Building the Kantorovich potential of four electrons on 9 sites of a triangular lattice

A finite lattice model has four electrons, at most two per site. Along two unit vectors at 60°, the sites are A (2,0), B (0,1), C (1,1), D (2,1), E (0,2), F (1,2), G (2,2), H (0,3), J (0,4):

     A
  B C D
   E F G
    H
     J

The softened Coulomb pair energy 120/(r + 2) is rounded to w = 40, 32, 30, 26, 24, 22 at squared distances r² = 1, 3, 4, 7, 9, 12. A pair on one site has w = 60. The mean occupations are ρ = A 0.2, B 0.7, C 0.55, D 0.15, E 0.6, F 0.6, G 0.15, H 0.55, J 0.5. A plan is a mixture of configurations (lists of occupied sites) with these means, and V is the least mean repulsion of any plan. No quantum state with these occupations has less.

The pair energies are
   A  B  C  D  E  F  G  H  J
A 60 32 40 40 30 32 30 26 22
B    60 40 30 40 32 26 30 24
C       60 40 40 40 32 32 26
D          60 32 40 40 30 26
E             60 40 30 40 30
F                60 40 40 32
G                   60 32 30
H                      60 40
J                         60

Given any potential u on the sites, call a configuration's repulsion minus its sum of u its net energy. If c is the lowest of the 414 net energies, averaging gives V ≥ c + Σ u_i ρ_i. Start from the Fermi–Amaldi potential, 3/4 of Σ_j w_ij ρ_j, rounded: u = A 97, B 113, C 119, D 104, E 122, F 121, G 99, H 116, J 100. The lowest is BCFJ, with c = 194 − 113 − 119 − 121 − 100 = −259, so V ≥ −259 + 454 = 195.

If every lowest configuration has at most k electrons in a set S, but ρ(S) > k, raising u on S by δ gains δ(ρ(S) − k), until a fuller configuration ties. Each step scans many sets for an S with a large gain. It lists the configurations that are lowest, then one that ties with them soonest and its present net energy.
1. S = ACDEFGH has ρ = 2.8 but gets 2 from BCFJ. ABFH has 3 there, at 192 − 97 − 113 − 121 − 116 = −255, so δ = 4. Now u = (101, 113, 123, 108, 126, 125, 103, 120, 100), c = −267, V ≥ 198.2.
2. S = DEHJ has ρ = 1.8 but gets 1 from ABFH, BCFH, BCFJ, BCGH. AEFJ has 2 there, at 186 − 101 − 126 − 125 − 100 = −266, so δ = 1. Now u = (101, 113, 123, 109, 127, 125, 103, 121, 101), c = −268, V ≥ 199.
3. S = ABCE has ρ = 2.05 but gets 2 from ABFH, AEFJ, BCFH, BCFJ, BCGH, BDEH, BDEJ, BEFJ, CEFJ, CEGH. ABEH has 3 there, at 198 − 101 − 113 − 127 − 121 = −264, so δ = 4. Now u = (105, 117, 127, 109, 131, 125, 103, 121, 101), c = −276, V ≥ 199.2.
4. S = HJ has ρ = 1.05 but gets 1 from 15 configurations. BCHJ has 2 there, at 192 − 117 − 127 − 121 − 101 = −274, so δ = 2. Now u = (105, 117, 127, 109, 131, 125, 103, 123, 103), c = −278, V ≥ 199.3.

The lowest configurations can now be mixed into ρ, and such a plan attains the bound:
probability | configuration | repulsion | sum of u
0.2 | ABFH | 32 + 32 + 26 + 32 + 30 + 40 = 192 | 470
0.15 | BCFH | 40 + 32 + 30 + 40 + 32 + 40 = 214 | 492
0.15 | BDEJ | 30 + 40 + 24 + 32 + 26 + 30 = 182 | 460
0.15 | CEFJ | 40 + 40 + 26 + 40 + 30 + 32 = 208 | 486
0.15 | CEGH | 40 + 32 + 32 + 30 + 40 + 32 = 206 | 484
0.1 | BEFJ | 40 + 32 + 24 + 40 + 30 + 32 = 198 | 476
0.05 | BCEJ | 40 + 40 + 24 + 40 + 26 + 30 = 200 | 478
0.05 | BCHJ | 40 + 30 + 24 + 32 + 26 + 40 = 192 | 470
Hence V = 0.2·192 + 0.15·214 + 0.15·182 + 0.15·208 + 0.15·206 + 0.1·198 + 0.05·200 + 0.05·192 = 199.3, which is 102.72 below the mean field, ½Σ_ij w_ij ρ_i ρ_j ≈ 302.02. Relative to that 102.72, the gap was 4.2% initially, 1.1% after step 1, 0.29% after step 2 and 0.097% after step 3.

A state with this density exceeds V by its mean net energy above c. The next configurations are ABFJ (2 above), AEFH (2 above), BCEH (2 above), BEGH (2 above), CDEH (2 above) and CDEJ (2 above), which ties with two others. So any state with this density, quantum or classical, whose repulsion is at most 199.5 has at least 90% of its probability on the 16 lowest ones.